Three Coulomb attractions of strengths 3, 1 and 2 between masses 1, 1 and 4

In the 3D continuum (ħ = 1), three particles with masses 1, 1 and 4 have
H = p₁²/2 + p₂²/2 + p₃²/8 − 3/r₁₂ − 1/r₁₃ − 2/r₂₃.
E is the bottom of the spectrum at zero total momentum, with no exchange symmetry imposed.

Final and intermediate bounds are rounded outwards (lower ones down, upper ones up), with their coefficients rounded in the safe direction and the minima after the result to the nearest. Gaps come from the printed bounds.

1. Pairs. If the momentum k is conjugate to a separation r, then ak² − g/r is a hydrogen atom, so at least −g²/(4a). A sum of such terms is at least the sum of their minima. If each particle splits its kinetic energy equally among its pairs, they get a = 1/2, 5/16, 5/16, and E ≥ −(9/(1/2) + 1/(5/16) + 4/(5/16))/4 = −8.5.

2. Pairs at zero total momentum. Each of these momenta is conjugate to its pair's separation, and is squared using p₁ + p₂ + p₃ = 0:
k₁₂ = 0.6p₁ − 0.4p₂, k₁₂² = 0.6p₁² + 0.4p₂² − 0.24p₃²
k₁₃ = 0.6p₁ − 0.4p₃, k₁₃² = 0.6p₁² − 0.24p₂² + 0.4p₃²
k₂₃ = 0.54p₂ − 0.46p₃, k₂₃² = −0.2484p₁² + 0.54p₂² + 0.46p₃²
The kinetic energy is at least 0.775k₁₂² + 0.247k₁₃² + 0.461k₂₃², term by term:
p₁²: 0.6·0.775 + 0.6·0.247 − 0.2484·0.461 ≤ 1/2
p₂²: 0.4·0.775 − 0.24·0.247 + 0.54·0.461 ≤ 1/2
p₃²: −0.24·0.775 + 0.4·0.247 + 0.46·0.461 ≤ 1/8
So E ≥ −(9/0.775 + 1/0.247 + 4/0.461)/4 ≥ −6.085.

3. Local energy. The positive ψ = exp(−3r₁₂/2 − 0.8r₁₃ − 1.6r₂₃) cancels every 1/r, and by Barta's inequality E is at least the least value of
Hψ/ψ = −9/4 − 0.4 − 1.6 − 1.2·cos θ₁ − 2.4·cos θ₂ − 0.32·cos θ₃,
where θᵢ is the triangle's angle at i. With unit vectors eᵢ along the opposite sides, taken round the triangle, Σ wᵢ cos θᵢ = w₁w₂w₃(Σ 1/wᵢ² − |Σ eᵢ/wᵢ|²)/2. Here that vector's length is at least 25/8 − 5/12 − 5/6 ≥ 0, so the cosine terms are largest on a line with particle 3 in the middle, where they give 2.4 + 1.2 − 0.32 = 3.28. So E ≥ −7.53.

4. A trial state. Any state's mean energy bounds E from above. Put r₁₂ = x + y, r₁₃ = x + z, r₂₃ = y + z, with volume r₁₂r₁₃r₂₃ dx dy dz. For the weight exp(−αx − βy − γz), let Π = αβγ. In units of 1/Π³, the overlap (the integral of 1) is 2(α + β + γ)(αβ + αγ + βγ) − 4Π, and the integral of 1/r₁₂ is 2α²β² + (α + β + γ)Π. By parts, ψ = e^(−F) has ⟨p²⟩ = ⟨∇²F⟩/2. Take ψ = exp(−3r₁₂/2 − 3r₁₃/2 − 2r₂₃).
ψ² has (α, β, γ) = (6, 7, 7), Π = 294 and overlap 2·20·133 − 4·294 = 4144. 1/r₁₂ gives 2·42² + 5880 = 9408, 1/r₁₃ gives 2·42² + 5880 = 9408 and 1/r₂₃ gives 2·49² + 5880 = 10682.
Then p₁² gives (3/2)·9408 + (3/2)·9408 = 28224, p₂² gives (3/2)·9408 + 2·10682 = 35476 and p₃² gives (3/2)·9408 + 2·10682 = 35476. The kinetic energy is (1/2)·28224 + (1/2)·35476 + (1/8)·35476 = 72569/2 and the net attraction is 3·9408 + 9408 + 2·10682 = 58996.
Multiplying the exponents by λ gives ⟨H⟩ ≤ 8.7560λ² − 14.236λ. At λ ≈ 0.8129, E ≤ −14.236²/(4·8.7560) ≤ −5.786.

Result: −6.085 ≤ E ≤ −5.786. Relative to the trial state's total binding, 5.786, the gaps are 46.9% (equal shares), 5.2% (tuned shares) and 30.1% (local energy). A large basis gives −5.817 (uncertified), 0.268 above the lower bound and 0.031 below the upper.

Since ⟨k²⟩ ≥ ⟨1/r⟩², step 2 also shows that the true ground state has Σ a(⟨1/r⟩ − g/(2a))² ≤ 6.085 − 5.786 = 0.299. Hence
⟨1/r₁₂⟩ lies within √(0.299/0.775) of 3/(2·0.775), so between 1.31 and 2.56; the trial state has 1.85.
⟨1/r₁₃⟩ lies within √(0.299/0.247) of 1/(2·0.247), so between 0.92 and 3.13; the trial state has 1.85.
⟨1/r₂₃⟩ lies within √(0.299/0.461) of 2/(2·0.461), so between 1.36 and 2.98; the trial state has 2.10.

Second case. Three particles with masses 1, 1 and 4 have
H = p₁²/2 + p₂²/2 + p₃²/8 − 3/r₁₂ − 1/r₁₃ − 4/r₂₃.

1. Pairs. If each particle splits its kinetic energy equally among its pairs, they get a = 1/2, 5/16, 5/16, and E ≥ −(9/(1/2) + 1/(5/16) + 16/(5/16))/4 = −18.1.

2. Pairs at zero total momentum.
k₁₂ = 0.73p₁ − 0.27p₂, k₁₂² = 0.73p₁² + 0.27p₂² − 0.1971p₃²
k₁₃ = 0.8p₁ − p₃/5, k₁₃² = 0.8p₁² − 0.16p₂² + p₃²/5
k₂₃ = 5p₂/8 − 3p₃/8, k₂₃² = −15p₁²/64 + 5p₂²/8 + 3p₃²/8
The kinetic energy is at least 0.65k₁₂² + 0.198k₁₃² + 0.569k₂₃², term by term:
p₁²: 0.73·0.65 + 0.8·0.198 − (15/64)·0.569 ≤ 1/2
p₂²: 0.27·0.65 − 0.16·0.198 + (5/8)·0.569 ≤ 1/2
p₃²: −0.1971·0.65 + 0.2·0.198 + (3/8)·0.569 ≤ 1/8
So E ≥ −(9/0.65 + 1/0.198 + 16/0.569)/4 ≥ −11.755.

3. Local energy. The positive ψ = exp(−3r₁₂/2 − 0.8r₁₃ − 3.2r₂₃) cancels every 1/r, and by Barta's inequality E is at least the least value of
Hψ/ψ = −9/4 − 0.4 − 6.4 − 1.2·cos θ₁ − 4.8·cos θ₂ − 0.64·cos θ₃,
where θᵢ is the triangle's angle at i. With unit vectors eᵢ along the opposite sides, taken round the triangle, Σ wᵢ cos θᵢ = w₁w₂w₃(Σ 1/wᵢ² − |Σ eᵢ/wᵢ|²)/2. Here that vector's length is at least 25/16 − 5/24 − 5/6 ≥ 0, so the cosine terms are largest on a line with particle 3 in the middle, where they give 4.8 + 1.2 − 0.64 = 5.36. So E ≥ −14.41.

4. A trial state. Take ψ = exp(−r₁₂ − 3r₁₃/2 − 3r₂₃).
ψ² has (α, β, γ) = (5, 8, 9), Π = 360 and overlap 2·22·157 − 4·360 = 5468. 1/r₁₂ gives 2·40² + 7920 = 11120, 1/r₁₃ gives 2·45² + 7920 = 11970 and 1/r₂₃ gives 2·72² + 7920 = 18288.
Then p₁² gives 11120 + (3/2)·11970 = 29075, p₂² gives 11120 + 3·18288 = 65984 and p₃² gives (3/2)·11970 + 3·18288 = 72819. The kinetic energy is (1/2)·29075 + (1/2)·65984 + (1/8)·72819 = 453055/8 and the net attraction is 3·11120 + 11970 + 4·18288 = 118482.
Multiplying the exponents by λ gives ⟨H⟩ ≤ 10.3570λ² − 21.6682λ. At λ ≈ 1.046, E ≤ −21.6682²/(4·10.3570) ≤ −11.333.

Result: −11.755 ≤ E ≤ −11.333. Relative to the trial state's total binding, 11.333, the gaps are 59.7% (equal shares), 3.7% (tuned shares) and 27.2% (local energy). A large basis gives −11.391 (uncertified).

In the trial state at λ = 1.046, ⟨p₁²⟩ ≈ 5.81774, ⟨p₂²⟩ ≈ 13.2030 and ⟨p₃²⟩ ≈ 14.5707. The pair terms of step 2 then average:
12: 0.65·4.93988 − 3·2.12720 ≈ −3.171, against the minimum −3.462
13: 0.198·5.45585 − 2.28980 ≈ −1.210, against the minimum −1.263
23: 0.569·12.3524 − 4·3.49840 ≈ −6.965, against the minimum −7.030

Third case. Three particles with masses 1, 1 and 4 have
H = p₁²/2 + p₂²/2 + p₃²/8 − 3/r₁₂ − 2/r₁₃ − 6/r₂₃.

1. Pairs. If each particle splits its kinetic energy equally among its pairs, they get a = 1/2, 5/16, 5/16, and E ≥ −(9/(1/2) + 4/(5/16) + 36/(5/16))/4 = −36.5.

2. Pairs at zero total momentum.
k₁₂ = 3p₁/4 − p₂/4, k₁₂² = 3p₁²/4 + p₂²/4 − 3p₃²/16
k₁₃ = 0.9p₁ − p₃/10, k₁₃² = 0.9p₁² − 0.09p₂² + p₃²/10
k₂₃ = 0.7p₂ − 0.3p₃, k₂₃² = −0.21p₁² + 0.7p₂² + 0.3p₃²
The kinetic energy is at least 0.453k₁₂² + 0.316k₁₃² + 0.593k₂₃², term by term:
p₁²: (3/4)·0.453 + 0.9·0.316 − 0.21·0.593 ≤ 1/2
p₂²: (1/4)·0.453 − 0.09·0.316 + 0.7·0.593 ≤ 1/2
p₃²: −(3/16)·0.453 + 0.1·0.316 + 0.3·0.593 ≤ 1/8
So E ≥ −(9/0.453 + 4/0.316 + 36/0.593)/4 ≥ −23.31.

3. Local energy. The positive ψ = exp(−3r₁₂/2 − 1.6r₁₃ − 4.8r₂₃) cancels every 1/r, and by Barta's inequality E is at least the least value of
Hψ/ψ = −9/4 − 1.6 − 14.4 − 2.4·cos θ₁ − 7.2·cos θ₂ − 1.92·cos θ₃,
where θᵢ is the triangle's angle at i. Dropping the square leaves (7.2·2.4/1.92 + 7.2·1.92/2.4 + 2.4·1.92/7.2)/2 = 7.7. So E ≥ −25.95.

4. A trial state. Take ψ = exp(−r₁₂/2 − r₁₃ − 2r₂₃).
ψ² has (α, β, γ) = (3, 5, 6), Π = 90 and overlap 2·14·63 − 4·90 = 1404. 1/r₁₂ gives 2·15² + 1260 = 1710, 1/r₁₃ gives 2·18² + 1260 = 1908 and 1/r₂₃ gives 2·30² + 1260 = 3060.
Then p₁² gives (1/2)·1710 + 1908 = 2763, p₂² gives (1/2)·1710 + 2·3060 = 6975 and p₃² gives 1908 + 2·3060 = 8028. The kinetic energy is (1/2)·2763 + (1/2)·6975 + (1/8)·8028 = 11745/2 and the net attraction is 3·1710 + 2·1908 + 6·3060 = 27306.
Multiplying the exponents by λ gives ⟨H⟩ ≤ 4.1827λ² − 19.448λ. At λ ≈ 2.325, E ≤ −19.448²/(4·4.1827) ≤ −22.60.

Result: −23.31 ≤ E ≤ −22.60. Relative to the trial state's total binding, 22.60, the gaps are 61.5% (equal shares), 3.1% (tuned shares) and 14.8% (local energy). A large basis gives −22.66 (uncertified).

In the trial state at λ = 2.325, ⟨p₁²⟩ ≈ 10.638, ⟨p₂²⟩ ≈ 26.855 and ⟨p₃²⟩ ≈ 30.909. The pair terms of step 2 then average:
12: 0.453·8.8968 − 3·2.8317 ≈ −4.46, against the minimum −4.97
13: 0.316·10.248 − 2·3.1596 ≈ −3.08, against the minimum −3.16
23: 0.593·25.837 − 6·5.0673 ≈ −15.08, against the minimum −15.18